Ground-state bootstrap of a chain of double wells

On the whole of ℝ³, with ħ = 1, H = ½(p_x² + p_y² + p_z²) + V and
  V = −0.5(x² + y² + z²) + 0.1(x⁴ + y⁴ + z⁴) + 0.5[(x − y)² + (y − z)²].
Bound the ground energy E₀ on both sides.

Bounds, including derived ones, are rounded outwards (lower ones down, upper ones up). Widths, growth factors and percentages come from the printed numbers.

Expanded, V = 0.1x⁴ + 0.1y⁴ + 0.1z⁴ − xy + 0.5y² − yz. The ground state is invariant under (x, y, z) → (−x, −y, −z) and (x, z) → (z, x). The partial derivatives of V are
  V_x = 0.4x³ − y
  V_y = 0.4y³ − x + y − z
  V_z = 0.4z³ − y
Stationarity, ⟨[H, O]⟩ = 0, gives
  O = xp_x: ⟨p_x²⟩ = 0.4⟨x⁴⟩ − ⟨xy⟩
  O = yp_y: ⟨p_y²⟩ = 0.4⟨y⁴⟩ − ⟨xy⟩ + ⟨y²⟩ − ⟨yz⟩
  O = xp_y − yp_x: −0.4⟨x³y⟩ + 0.4⟨xy³⟩ − ⟨x²⟩ + ⟨xy⟩ − ⟨xz⟩ + ⟨y²⟩ = 0
  O = yp_z − zp_y: −0.4⟨y³z⟩ + 0.4⟨yz³⟩ + ⟨xz⟩ − ⟨y²⟩ − ⟨yz⟩ + ⟨z²⟩ = 0
So E₀ = ⟨ε⟩, with ε = 0.3x⁴ + 0.3y⁴ + 0.3z⁴ − 2xy + y² − 2yz.

Every state has ⟨O†O⟩ ≥ 0, and the ground state also has ⟨O†[H, O]⟩ ≥ 0, as O cannot lower its energy. For O = ∂_x + W, with a polynomial W, these are ⟨P⟩ ≥ 0 and ⟨N⟩ ≥ 0, where
  P = xV_x + W² − W_x, N = ½V_xx − 2WV_x + 0.5|∇W|², and likewise in the other variables.

From below:
  O = ∂_x + 0.8x − 0.5y − 0.2z: P₁ = 0.4x⁴ + 0.64x² − 1.8xy − 0.32xz + 0.25y² + 0.2yz + 0.04z² − 0.8
  O = ∂_y − 0.5x + 1.1y − 0.5z: P₂ = 0.4y⁴ + 0.25x² − 2.1xy + 0.5xz + 2.21y² − 2.1yz + 0.25z² − 1.1
  O = ∂_z − 0.2x − 0.5y + 0.8z: P₃ = 0.4z⁴ + 0.04x² + 0.2xy − 0.32xz + 0.25y² − 1.8yz + 0.64z² − 0.8
  ε − 0.5P₁ − 0.5P₂ − 0.5P₃ = 0.1x⁴ + 0.1y⁴ + 0.1z⁴ − 0.465x² − 0.15xy + 0.07xz − 0.355y² − 0.15yz − 0.465z² + 1.35
This equals −0.6 + Σ vᵀGv, where the positive pivots of G's Gaussian elimination show that it is a sum of squares:
  v = (z², y², x², 1), G = [0.1, 0, 0, −0.254; 0, 0.1, 0, −0.2525; 0, 0, 0.1, −0.254; −0.254, −0.2525, −0.254, 1.95], pivots ≈ 0.10, 0.10, 0.10, 0.022
  v = (z, y, x), G = [0.043, −0.075, 0.035; −0.075, 0.15, −0.075; 0.035, −0.075, 0.043], pivots ≈ 0.043, 0.019, 0.0044
Hence E₀ ≥ −0.6.

From above:
  O = ∂_x + 1.1x − 0.1y − 0.1z: N₄ = −0.88x⁴ + 0.08x³y + 0.08x³z + 0.6x² + 2.2xy − 0.2y² − 0.2yz + 0.615
  O = ∂_y − 0.1x + 1.1y − 0.1z: N₅ = 0.08xy³ − 0.88y⁴ + 0.08y³z − 0.2x² + 2.4xy − 0.4xz − 1.6y² + 2.4yz − 0.2z² + 1.115
  O = ∂_z − 0.1x − 0.1y + 1.1z: N₆ = 0.08xz³ + 0.08yz³ − 0.88z⁴ − 0.2xy − 0.2y² + 2.2yz + 0.6z² + 0.615
  −ε − 0.43N₄ − 0.45N₅ − 0.43N₆ = 0.0784x⁴ − 0.0344x³y − 0.0344x³z − 0.036xy³ − 0.0344xz³ + 0.096y⁴ − 0.036y³z − 0.0344yz³ + 0.0784z⁴ − 0.168x² + 0.06xy + 0.18xz − 0.108y² + 0.06yz − 0.168z² − 1.03065
This equals −1.4 + vᵀGv:
  v = (z², yz, y², xz, xy, x², 1), G = [0.0784, −0.0172, −0.011, −0.0172, 0, −0.017, −0.084; −0.0172, 0.022, −0.018, 0, 0.016, 0, 0.03; −0.011, −0.018, 0.096, −0.016, −0.018, −0.011, −0.054; −0.0172, 0, −0.016, 0.034, 0, −0.0172, 0.09; 0, 0.016, −0.018, 0, 0.022, −0.0172, 0.03; −0.017, 0, −0.011, −0.0172, −0.0172, 0.0784, −0.084; −0.084, 0.03, −0.054, 0.09, 0.03, −0.084, 0.36935], pivots ≈ 0.078, 0.018, 0.072, 0.022, 0.0075, 0.023, 0.035
Hence E₀ ≤ 1.4.

Give weight 1 to x, y and z and weight 2 to each momentum. Both conditions, for all O up to a total weight, and stationarity, for products of two such O, form a semidefinite program in the moments. Its least and greatest ⟨H⟩ bound E₀, and its duals are checked exactly. The width between the bounds is relative to the zero-point energy, E₀ − min V ≈ 2.44.

constraints | free moments | lower | upper | width | seconds
⟨V⟩ with position moments only | 13 | −1.8751 | none | — | 0.03
weight 2, without ⟨O†[H, O]⟩ ≥ 0 | 12 | −0.49 | none | — | 0.04
weight 2 (13 operators) | 12 | −0.49 | 1.19 | 0.69 | 0.07
weight 3 (32 operators) | 32 | 0.501 | 0.86 | 0.15 | 0.1
weight 4 (71 operators) | 65 | 0.5578 | 0.620 | 0.025 | 1
weight 5 (140 operators) | 129 | 0.560664 | 0.577 | 0.0067 | 9
weight 6 (259 operators) | 225 | 0.5607583 | 0.560845 | 3.6×10⁻⁵ | 110

Trial states give E₀ ≤ 0.68 (Hartree product) and E₀ ≤ 0.5607606 (24 oscillator states a variable). The bootstrap's upper bound passes the first at weight 4.

With constraints left out at weight 4, each bound's distance from the opposite end of the best interval, [0.5607583, 0.5607606], grows by the factor in brackets:

restriction | lower | upper
momenta appear in no product | 0.41 (×51) | 1.07 (×8.6)
⟨O†[H, O]⟩ ≥ 0 only to weight 3, stationarity kept | 0.501 (×20) | 0.86 (×5.1)
⟨O†O⟩ only to weight 3 | 0.542 (×6.3) | 0.69 (×2.2)
no O of weight 4 acts on x or z | 0.515 (×15) | 0.83 (×4.5)
no O of weight 4 acts on y | 0.541 (×6.7) | 0.711 (×2.5)

The same constraints bound other means. The further columns are uncertified.

mean of | certified at weight 4 | a loose optimum at weight 2, without ⟨O†[H, O]⟩ ≥ 0 | Hartree product state
x² | [1.51, 1.81] | 2.536 | 1.88
y² | [1.46, 1.79] | 2.47 | 1.86
xy | [1.18, 1.52] | 2.16 | 1.55
xz | [1.08, 1.44] | 2.04 | 1.52
x⁴ | [4.4, 5.5] | 6.430 | 5.69
p_x² | [0.57, 0.69] | 0.41 | 0.73

The loose optimum has ⟨x⁴⟩/⟨x²⟩² = 1.00, as if |x| took a single value, while the true ratio is in [1.3, 2.5]. A Gaussian with variances 0.33, 0.28 and 0.33, centred at (1.2, 1.3, 1.2), gives E₀ ≤ 0.713, above the best upper bound by 6.2% of the zero-point energy. The harmonic approximation min V + ½Σω, with min V ≈ −1.875 and ω ≈ 1.41, 1.73, 2.24, gives 0.815, which is provably too high.